A particle in a polyiamond of 41 triangles

▲A ▼B ▲C ▼D ▲E ·· ▲F ▼G ▲H ·· ··
▼I ▲J ▼K ▲L ▼M ▲N ▼O ▲P ▼Q ▲R ▼S
·· ▼T ▲U ▼V ▲W ▼X ▲Y ▼Z ▲a ▼b ··
·· ·· ▼c ▲d ▼e ▲f ▼g ▲h ▼i ▲j ··
·· ·· ·· ▼k ▲l ▼m ▲n ▼o ·· ·· ··

These equilateral triangles of side 1 are joined along their common edges. Bound the lowest eigenvalue λ₁ of the continuum −∇² with hard walls. Which corners limit the accuracy?

Bounds are rounded outwards (lower ones down, upper ones up), and the tabulated levels μ are rounded down. Gaps come from the printed bounds.

The area is 41√3/4, so Faber–Krahn gives λ₁ ≥ 1.023. Along the three lattice directions, chord lengths ℓ are at most (6, 5, 5) in N; (5, 5, 5) in W, X and Y; (6, 5, 4) in O and P. Each chord costs at least π²/ℓ², |∇ψ|² is 2/3 of the three squared derivatives' sum, and no triangle, listed or not, has a smaller Σ1/ℓ² than the first, so λ₁ ≥ (2π²/3)(1/36 + 1/25 + 1/25) ≥ 0.7091.

Crouzeix–Raviart functions are linear on each triangle and match only at edge midpoints. Their lowest level μ obeys μu = 16u − 4s, where s sums u over the other edges of an edge's two triangles. By Collatz–Wielandt, the largest s/u for any positive u on the 52 inner edges bounds μ from below:

edge | u | s | s/u ≤
AB | 6 | 6 + 15 = 21 | 3.500
AI | 6 | 6 + 16 = 22 | 3.667
BC | 15 | 6 + 17 + 31 = 54 | 3.600
CD | 17 | 15 + 31 + 16 = 62 | 3.648
CK | 31 | 15 + 17 + 32 + 51 = 115 | 3.710
DE | 16 | 17 + 40 = 57 | 3.563
EM | 40 | 16 + 61 + 69 = 146 | 3.650
FG | 13 | 38 + 10 = 48 | 3.693
FO | 38 | 13 + 68 + 60 = 141 | 3.711
GH | 10 | 13 + 24 = 37 | 3.700
HQ | 24 | 10 + 49 + 29 = 88 | 3.667
IJ | 16 | 6 + 32 + 21 = 59 | 3.688
JK | 32 | 31 + 16 + 21 + 51 = 119 | 3.719
JT | 21 | 16 + 32 + 29 = 77 | 3.667
KL | 51 | 31 + 32 + 61 + 66 = 190 | 3.726
LM | 61 | 40 + 51 + 66 + 69 = 226 | 3.705
LV | 66 | 51 + 61 + 55 + 78 = 245 | 3.713
MN | 69 | 40 + 61 + 68 + 86 = 255 | 3.696
NO | 68 | 38 + 69 + 86 + 60 = 253 | 3.721
NX | 86 | 69 + 68 + 90 + 92 = 319 | 3.710
OP | 60 | 38 + 68 + 49 + 68 = 223 | 3.717
PQ | 49 | 24 + 60 + 68 + 29 = 181 | 3.694
PZ | 68 | 60 + 49 + 82 + 62 = 253 | 3.721
QR | 29 | 24 + 49 + 14 + 21 = 108 | 3.725
RS | 14 | 29 + 21 = 50 | 3.572
Rb | 21 | 29 + 14 + 35 = 78 | 3.715
TU | 29 | 21 + 55 + 31 = 107 | 3.690
UV | 55 | 66 + 29 + 31 + 78 = 204 | 3.710
Uc | 31 | 29 + 55 + 31 = 115 | 3.710
VW | 78 | 66 + 55 + 90 + 79 = 290 | 3.718
WX | 90 | 86 + 78 + 79 + 92 = 335 | 3.723
We | 79 | 78 + 90 + 56 + 70 = 294 | 3.722
XY | 92 | 86 + 90 + 82 + 83 = 341 | 3.707
YZ | 82 | 68 + 92 + 83 + 62 = 305 | 3.720
Yg | 83 | 92 + 82 + 72 + 63 = 309 | 3.723
Za | 62 | 68 + 82 + 35 + 45 = 230 | 3.710
ab | 35 | 21 + 62 + 45 = 128 | 3.658
ai | 45 | 62 + 35 + 45 + 25 = 167 | 3.712
cd | 31 | 31 + 56 + 28 = 115 | 3.710
de | 56 | 79 + 31 + 28 + 70 = 208 | 3.715
dk | 28 | 31 + 56 + 15 = 102 | 3.643
ef | 70 | 79 + 56 + 72 + 52 = 259 | 3.700
fg | 72 | 83 + 70 + 52 + 63 = 268 | 3.723
fm | 52 | 70 + 72 + 25 + 25 = 192 | 3.693
gh | 63 | 83 + 72 + 45 + 34 = 234 | 3.715
hi | 45 | 45 + 63 + 34 + 25 = 167 | 3.712
ho | 34 | 63 + 45 + 16 = 124 | 3.648
ij | 25 | 45 + 45 = 90 | 3.600
kl | 15 | 28 + 25 = 53 | 3.534
lm | 25 | 52 + 15 + 25 = 92 | 3.680
mn | 25 | 52 + 25 + 16 = 93 | 3.720
no | 16 | 34 + 25 = 59 | 3.688

So μ ≥ 16 − 4×190/51 = 56/51, from KL. Liu's bound 1/λ₁ ≤ 1/μ + (0.1893h)² allows for what such functions miss on triangles of side h. With h = 1 it gives λ₁ ≥ 1.056. From above, take a continuous piecewise linear ψ with these values on the lattice with h = 1/2, where dots lie on the wall:

     ·   ·   ·   ·   ·       ·   ·   ·
   ·   2   3   4   3   ·   ·   3   2   ·
 ·   2   4   6   7   6   ·   6   6   4   ·   ·   ·
   ·   3   7  10  12  11  11  11   9   5   2   ·
     ·   5  10  14  16  17  16  13   9   4   ·
       ·   6  12  17  19  19  16  12   6   ·
         ·   7  13  17  19  17  13   8   ·
           ·   7  13  16  16  13   8   3   ·
             ·   6  10  11  10   6   ·   ·   ·
               ·   4   6   6   4   ·
                 ·   ·   ·   ·   ·

With Σψ² = 6929 and Σψψ′ = 19079 over neighbouring pairs, λ₁ ≤ 32(20787 − 19079)/(20787 + 19079) ≤ 1.371. On finer meshes, the same two methods give:

h | edges | μ | lower | upper | gap/upper | time
1/2 | 227 | 1.241 | 1.227 | 1.360 | 9.8% | 10 ms
1/4 | 946 | 1.271 | 1.267 | 1.315 | 3.7% | 20 ms
1/8 | 3860 | 1.28299 | 1.282 | 1.300 | 1.4% | 60 ms
1/16 | 15592 | 1.2876 | 1.2873 | 1.2943 | 0.54% | 0.7 s (also bounding λ₂ to λ₅)

The finest mesh also proves λ₂ ≥ ρ = 2.63. For a normalized trial state u of energy Λ < ρ and a field σ with div σ = −Λu, let η² = ∫|σ − ∇u|². Lehmann–Goerisch gives 1/λ₁ ≤ 1/Λ + ρη²/(Λ²(ρ − Λ)).

degree | triangles | η² | lower | upper Λ | gap/upper | time
2 | 164 | 0.0124 | 1.275 | 1.300 | 1.9% | 10 ms
4 | 164 | 0.00313 | 1.2866 | 1.2928 | 0.48% | 20 ms
2 | 260, graded | 0.0017 | 1.2889 | 1.2923 | 0.26% | 20 ms
4 | 356, graded | 1.5×10⁻⁵ | 1.290766 | 1.290796 | 0.0023% | 40 ms

At a corner of angle θ, ψ grows as r to the power 180°/θ. With degree 4 and no grading, the small triangles that touch singular corners hold these shares of η²:

corner shared by | angle | exponent | share
EFMNO | 300° | 3/5 | 87.3%
hijo | 240° | 3/4 | 5.2%
abij | 240° | 3/4 | 4.9%
HQRS | 240° | 3/4 | 2.0%
the other seven together | – | – | 0.2%

The rest of the mesh holds 0.4%.